Stability against breakup of an exciton on a neutral double donor with hole mass 3 and electron mass 1

Five point charges move in continuous three-dimensional space, with H = Σ pᵢ²/2mᵢ + Σᵢ<ⱼ qᵢqⱼ/rᵢⱼ and ħ = 1. Particles 1 to 5 have charges +2, +1, −1, −1, −1 and masses ∞, 3, 1, 1, 1. E is the bottom of the spectrum. No exclusion principle is imposed, as if identical particles were bosons or all had different internal states. Labels such as 13 name groups of particles. Is there a bound state, and by how much?

All bounds are rounded outwards (lower ones down, upper ones up), with T and the required −V rounded up. Percentages come from the printed numbers and, except the first trial function's, are rounded down.

By the HVZ theorem the continuum starts at the lowest breakup into two fragments. A trial energy proves binding only against lower bounds on those. A fragment with no attraction counts as 0, and a pair with attraction −g/r and ν = 1/mᵢ + 1/mⱼ has −g²/(2ν). Triples are bounded below by a verified local energy (Barta) or by their pairs, and quadruples by a splitting into triples. Upper bounds come from Gaussians or from their own breakups. Rounded outwards:
13, 14, 15: g = 2, ν = 1, energy −2
23, 24, 25: g = 1, ν = 4/3, energy −0.375
123, 124, 125: [−2.0032, −2.0000], not shown to be below its pair 13
134, 135, 145: [−2.9118, −2.9037], at least 45% below its pair 13
234, 235, 245: [−0.3950, −0.3921], at least 4.5% below its pair 23
1234, 1235, 1245: [−2.9673, −2.9037]
1345: [−3.1742, −3.0511]
2345: [−0.5634, −0.3921]

The breakups, up to symmetry, are:
fragments | their charges | energy
134 + 25 | 0, 0 | [−3.2868, −3.2787]
1345 + 2 | −1, +1 | [−3.1742, −3.0511]
1234 + 5 | +1, −1 | [−2.9673, −2.9037]
234 + 15 | −1, +1 | [−2.3950, −2.3921]
123 + 45 | +2, −2 | [−2.0032, −2.0000]
2345 + 1 | −2, +2 | [−0.5634, −0.3921]
345 + 12 | −3, +3 | 0
The lowest is 134 + 25.

A first trial function is exp(−Σ aᵢⱼrᵢⱼ²), with a₁₃ = a₁₄ = a₁₅ = 0.48, a₂₃ = a₂₄ = a₂₅ = 0.047 and the rest zero. Its kinetic energy is (3/2)Σaν ≈ (3/2)(3 × 0.48 × 1 + 3 × 0.047 × 4/3) ≈ 2.44. Each ⟨1/r⟩ is √(8/(πΩ)), where Ω is the pair's resistance in a network of conductances aᵢⱼ: Ω₁₂ = 7.787, Ω₁₃ = Ω₁₄ = Ω₁₅ = 1.959, Ω₂₃ = Ω₂₄ = Ω₂₅ = 8.357, Ω₃₄ = Ω₃₅ = Ω₄₅ = 3.795. The potential energy is 2 × 0.5719 − 6 × 1.140 − 3 × 0.5520 + 3 × 0.8192 ≈ −4.89. The total, about −2.45, is 25% short of −3.2868.

Sums of such Gaussians, symmetrized and with every aᵢⱼ locally optimized as a random search adds terms, under a growing cap on their widths, give in ball arithmetic the upper bounds U. Margins are relative, and rounded down.
Gaussians | U | margin below −3.2868 | below −3.2787 (no proof) | seconds
1 | −3.04 | −7.51% | −7.29% | 0.02
4 | −3.37 | 2.53% | 2.78% | 0.1
12 | −3.48 | 5.87% | 6.13% | 0.7
35 | −3.5021 | 6.55% | 6.81% | 2.2
100 | −3.5058 | 6.66% | 6.92% | 7.6
300 | −3.5063 | 6.67% | 6.94% | 44

U first passes −3.2868 with four Gaussians. The system is bound, by at least 0.219. A separate splitting of H into triples gives E ≥ −4.255, so the binding energy is at most 0.977.

In the last trial state (⟨1/r⟩ is rounded so as to raise the energy, and ⟨r⟩ is uncertified):
pairs | qᵢqⱼ | ⟨1/r⟩ | ⟨r⟩ | ⟨r⟩ of the pair alone
12 | +2 | 0.62036 | 1.90 | –
13, 14, 15 | −2 | 1.4262 | 1.16 | 0.750
23, 24, 25 | −1 | 0.67178 | 2.01 | 2.00
34, 35, 45 | +1 | 0.77313 | 1.77 | –
Its potential energy is thus V ≤ −7.0124, and its kinetic energy is found to be T ≤ 0.44008/m₂ + 1.1199/m₃ + 1.1199/m₄ + 1.1199/m₅. For other masses the same state, best dilated, gives E ≤ −V²/(4T). That proves binding if it's below each breakup whose fragments don't have opposite charges, since a 1/r tail binds any that do. For a fragment of three or more, lighter particles keep the lower bound, and ones f times as heavy at worst multiply it by f. For example:
change | T | E ≤ | those breakups ≥ | verdict
m₂ × 0.5 | 3.6531 | −3.365 | −3.212 (134 + 25) | bound
m₂ × 0.9 | 3.5227 | −3.489 | −3.277 (134 + 25) | bound
m₃ × 0.5 | 4.6263 | −2.657 | −3.287 (134 + 25) | undecided
m₃ × 0.9 | 3.6309 | −3.385 | −3.287 (134 + 25) | bound
m₃ × 1.1 | 3.4046 | −3.610 | −3.578 (134 + 25) | bound
m₃ × 2 | 2.9465 | −4.172 | −6.199 (134 + 25) | undecided
m₃, m₄ and m₅ × 1.1 | 3.2010 | −3.840 | −3.606 (134 + 25) | bound
m₃, m₄ and m₅ × 2 | 1.8266 | −6.730 | −6.424 (134 + 25) | bound
At the original masses it's enough that −V ≥ 6.7897 > √(4 × 3.5064 × 3.2868). The repulsions add up to at most 3.561 and can only raise thresholds, so they could all be 6.2% stronger.